Closed-walk bounds for the Γ-matrix Kitaev model on a five-coordinated hexagonal net, K = (1, 3, 2)

Spins 3/2, each with five anticommuting Hermitian matrices Γ that square to 1, sit on an infinite five-coordinated hexagonal net. Its 3D cell has six sites (A1 to A6), and A6(0,0,−1) is A6 shifted by (0,0,−1) cells. Each cell's 15 bonds form three symmetry classes:
class 1, K₁ = 1: A1–A2, A1–A6(0,0,−1), A2–A3, A3–A5(0,0,1), A4–A5, A4–A6 (making chains)
class 2, K₂ = 3: A1–A5, A2–A4, A3–A6 (making dimers)
class 3, K₃ = 2: A1–A3(−1,0,−1), A1–A4(0,1,0), A2–A5(0,1,0), A2–A6(1,1,0), A3–A4(1,1,0), A5–A6(1,0,−1) (making chains)
A site uses a different Γ for each of its bonds in H = Σ K ΓᵢΓⱼ. Bound the ground-state energy per site, e, without assuming a flux sector.

Bounds are rounded outwards (lower ones down, upper ones up), and any percentage after “over” down. Gaps come from the printed bounds.

Kitaev's mapping turns H into free Majorana fermions with conserved bond signs uᵢⱼ = −uⱼᵢ = ±1. For the best signs, e = −⟨|ε|⟩/2, averaged over the eigenvalues ε of Mᵢⱼ = iKuᵢⱼ. Row sums show |ε| ≤ 9. The moments μₙ = ⟨εⁿ⟩ count closed walks, and odd loops cancel against their reverses. Let w₁, w₂, w₃, w₄ be the mean product of iu around these loops, from −1 (π flux) to 1:
w₁: A1–A2–A4–A5, three squares a cell
w₂: A1–A2–A5(0,1,0)–A4(0,1,0), three squares a cell
w₃: A1–A5–A4–A2–A5(0,1,0)–A4(0,1,0), six hexagons a cell
w₄: A1–A2–A3–A6–A4–A5, three hexagons a cell
With ΣK² = 19 at A1,
  μ₂ = 19
  μ₄ = 607 + 36w₁ + 16w₂
  μ₆ = 22903 + 3024w₁ + 1584w₂ + 432w₃ + 54w₄
  μ₈ = 941123 + 198720w₁ + 113760w₂ + 50112w₃ + 7272w₄ + 14440v
where −1 ≤ v ≤ 1 averages the 54 further loops a cell that 8 steps can trace.

Cauchy–Schwarz gives e ≥ −√μ₂/2 ≥ −2.1795. An even polynomial that touches t = |ε| from above at 3 and 6 uses more:
  32076 + 6075t² − 108t⁴ + t⁶ − 26244t = (t − 3)²(t − 6)²(99 + 18t + t²) ≥ 0.
Averaging gives 26244⟨|ε|⟩ ≤ 104848 − 864w₁ − 144w₂ + 432w₃ + 54w₄, which is at most 106342, at w₁ = −1, w₂ = −1, w₃ = 1 and w₄ = 1. So e ≥ −53171/26244 > −2.0261.

For a trial sector, take u = 1 along each bond as listed, but −1 on A1–A6(0,0,−1), A4–A5, A2–A4, A2–A5(0,1,0), A5–A6(1,0,−1), A1(0,0,1)–A5(0,0,1) and A2(0,0,1)–A4(0,0,1), repeated by (1,1,−1), (1,0,0) and (0,1,1). Then w₁ = −1, w₂ = −1, w₃ = 1 and w₄ = 1, and this sector has μ₄ = 555 and μ₆ = 18781. Hölder's inequality gives e ≤ −√(μ₂³/μ₄)/2 ≤ −1.7577, and polynomials under |ε| of degree 8 and 32 give −1.9164 and −1.9854. An uncertified band sum is −1.9884.

Any even polynomial above |ε| on [0, 9] bounds e from below once every loop is given its worst flux. A linear program picks one of each degree, and Sturm's theorem checks it. The last two columns describe the uncertified optimum, and like the gap they use the loop relations.
degree | loop types | e ≥ | with loop relations | relative gap to −1.9854 | touches at t | w₁, w₂, w₃, w₄
2 | 0 | −2.1795 | −2.1795 | 9.8% | 4.4 | –
4 | 2 | −2.1125 | −2.1125 | 6.4% | 4.0, 9.0 | −1, −1
6 | 4 | −2.0240 | −2.0240 | 1.9% | 2.7, 5.9 | −1, −1, 1, 1
8 | 13 | −2.0201 | −2.0178 | 1.6% | 2.5, 5.8, 9.0 | −1, −1, 1, 1
10 | 115 | −2.0148 | −2.0013 | 0.80% | 2.0, 4.6, 6.3 | −0.96, −0.96, 1, 1
The 1700 loop relations at degree 10 are among the linear inequalities that follow when two loops' signs fix that of a third.

The best lower bound is the table's entry for degree 10 with loop relations, from a separate polynomial that isn't printed. So −2.0013 ≤ e ≤ −1.9854. At degree 10 with the loop relations, w₁ ≥ −0.36 would force e ≥ −1.9853, so over 68% of those squares have π flux; and w₂ ≥ 0.21 would force e ≥ −1.9853, so over 39% of those squares have π flux; and w₃ ≤ −0.16 would force e ≥ −1.9853, so over 42% of those hexagons have zero flux. The 0.0159 between the bounds is too wide for this energy argument to fix the sign of w₂ or w₃. Only w₁, w₂ and w₃ were tested in this way.